Testing whether energies add for a quadratic-plus-sextic potential on the line

(a) A particle on the line has H = −d²/dx² + V with V = x⁶/2 − x²/4 (ħ²/2m = 1). E₀ is its lowest energy. The ground state has no node, so work among even states. By symmetry all formulas are written for x > 0. Let e₁ and e₂ be the corresponding energies with V replaced by V₁ = x⁶/4 − x²/4 and by V₂ = x⁶/4. Prove or refute the claim E₀ ≥ e₁ + e₂.
(b) As in (a), with V = 2x⁶ − x²/4, V₁ = x⁶ − x²/4 and V₂ = x⁶.
(c) As in (a), with V = 9x⁶ − x²/4, V₁ = 9x⁶/2 − x²/4 and V₂ = 9x⁶/2.

Bounds are rounded outwards (lower ones down, upper ones up). Percentages and bounds on e₁ + e₂ come from the rounded numbers as printed.

(a) Adding the two Hamiltonians counts the kinetic energy twice, so the claim is not automatic. For real W(x), integrating ‖ψ′ + Wψ‖² by parts gives H = A†A + U, with A = d/dx + W and U = V + W′ − W² (W(0) = 0 leaves no boundary term). As A†A ≥ 0, H ≥ inf U, and a number lies under U if the difference can be written with no negative term.

For V₁. With W = bx³ + ax, U = (1/4 − b²)x⁶ − 2abx⁴ + (−a² + 3b − 1/4)x² + a, and inf U is largest near a = 0.647 and b = 0.318. For W = 5x³/16 + 5x/8,
  W′ = 15x²/16 + 5/8 and W² = 25x⁶/256 + 25x⁴/64 + 25x²/64
  U = 39x⁶/256 − 25x⁴/64 + 19x²/64 + 5/8
  U − 5/8 = 39x⁶/256 − 25x⁴/64 + 19x²/64 = (39/256)x²(x² − 50/39)² + 29x²/624 ≥ 0
so e₁ ≥ 5/8 > 0.62.

For V₂. With W = bx³ + ax, U = (1/4 − b²)x⁶ − 2abx⁴ + (3b − a²)x² + a, and inf U is largest near a = 0.760 and b = 0.289. For W = x³/4 + 3x/4,
  W′ = 3x²/4 + 3/4 and W² = x⁶/16 + 3x⁴/8 + 9x²/16
  U = 3x⁶/16 − 3x⁴/8 + 3x²/16 + 3/4
  U − 3/4 = 3x⁶/16 − 3x⁴/8 + 3x²/16 = (3/16)x²(x² − 1)² ≥ 0
so e₂ ≥ 3/4 = 0.75.

For V. The state ψ = e^(−ax²/2) has ⟨xⁿ⁺²⟩/⟨xⁿ⟩ = (n + 1)/(2a), and kinetic energy a/2. So ⟨H⟩ = a/2 + 15/(16a³) − 1/(8a), which has a minimum near a = 1.50, and a = 3/2 gives E₀ ≤ 3/4 + 5/18 − 1/12 = 17/18 < 0.95.

So E₀ ≤ 0.95 < 1.37 ≤ e₁ + e₂, and the claim is false. Numerically (uncertified) e₁ ≈ 0.697, e₂ ≈ 0.809 and E₀ ≈ 0.869, so the sum is off by 68% of the zero-point energy (0.937).

(b) For V₁. With W = bx³ + ax, U = (1 − b²)x⁶ − 2abx⁴ + (−a² + 3b − 1/4)x² + a, and inf U is largest near a = 0.996 and b = 0.606. For W = 3x³/5 + x,
  W′ = 9x²/5 + 1 and W² = 9x⁶/25 + 6x⁴/5 + x²
  U = 16x⁶/25 − 6x⁴/5 + 11x²/20 + 1
  U − 29/30 = 16x⁶/25 − 6x⁴/5 + 11x²/20 + 1/30 = (x² − 1)²(16x²/25 + 11/400) + (21/400)(x² − 1/3)² ≥ 0
so e₁ ≥ 29/30 > 0.96.

For V₂. With W = bx³ + ax, U = (1 − b²)x⁶ − 2abx⁴ + (3b − a²)x² + a, and inf U is largest near a = 1.07 and b = 0.577. For W = 7x³/12 + 13x/12,
  W′ = 7x²/4 + 13/12 and W² = 49x⁶/144 + 91x⁴/72 + 169x²/144
  U = 95x⁶/144 − 91x⁴/72 + 83x²/144 + 13/12
  U − 25/24 = 95x⁶/144 − 91x⁴/72 + 83x²/144 + 1/24 = (x² − 1)²(95x²/144 + 1/24) + x⁴/72 ≥ 0
so e₂ ≥ 25/24 > 1.04.

For V. The state ψ = e^(−ax²/2) has ⟨xⁿ⁺²⟩/⟨xⁿ⟩ = (n + 1)/(2a), and kinetic energy a/2. So ⟨H⟩ = a/2 + 15/(4a³) − 1/(8a), which has a minimum near a = 2.15, and a = 2 gives E₀ ≤ 1 + 15/32 − 1/16 = 45/32 < 1.41.

So E₀ ≤ 1.41 < 2.00 ≤ e₁ + e₂, and the claim is false. Numerically (uncertified) e₁ ≈ 1.067, e₂ ≈ 1.145 and E₀ ≈ 1.296, so the sum is off by 69% of the zero-point energy (1.33).

(c) For V₁. With W = bx³ + ax, U = (9/2 − b²)x⁶ − 2abx⁴ + (−a² + 3b − 1/4)x² + a, and inf U is largest near a = 1.51 and b = 1.25. For W = 5x³/4 + 3x/2,
  W′ = 15x²/4 + 3/2 and W² = 25x⁶/16 + 15x⁴/4 + 9x²/4
  U = 47x⁶/16 − 15x⁴/4 + 5x²/4 + 3/2
  U − 3/2 = 47x⁶/16 − 15x⁴/4 + 5x²/4 = (45/16)x²(x² − 2/3)² + x⁶/8 ≥ 0
so e₁ ≥ 3/2 = 1.5.

For V₂. With W = bx³ + ax, U = (9/2 − b²)x⁶ − 2abx⁴ + (3b − a²)x² + a, and inf U is largest near a = 1.57 and b = 1.23. For W = 7x³/6 + 19x/12,
  W′ = 7x²/2 + 19/12 and W² = 49x⁶/36 + 133x⁴/36 + 361x²/144
  U = 113x⁶/36 − 133x⁴/36 + 143x²/144 + 19/12
  U − 3/2 = 113x⁶/36 − 133x⁴/36 + 143x²/144 + 1/12 = (x² − 5/8)²(113x²/36 + 16/75) + 19x⁴/1200 + 43x²/1280 ≥ 0
so e₂ ≥ 3/2 = 1.5.

For V. The state ψ = e^(−ax²/2) has ⟨xⁿ⁺²⟩/⟨xⁿ⟩ = (n + 1)/(2a), and kinetic energy a/2. So ⟨H⟩ = a/2 + 135/(8a³) − 1/(8a), which has a minimum near a = 3.15, and a = 3 gives E₀ ≤ 3/2 + 5/8 − 1/24 = 25/12 < 2.09.

So E₀ ≤ 2.09 < 3.00 ≤ e₁ + e₂, and the claim is false. Numerically (uncertified) e₁ ≈ 1.614, e₂ ≈ 1.667 and E₀ ≈ 1.938, so the sum is off by 69% of the zero-point energy (1.95).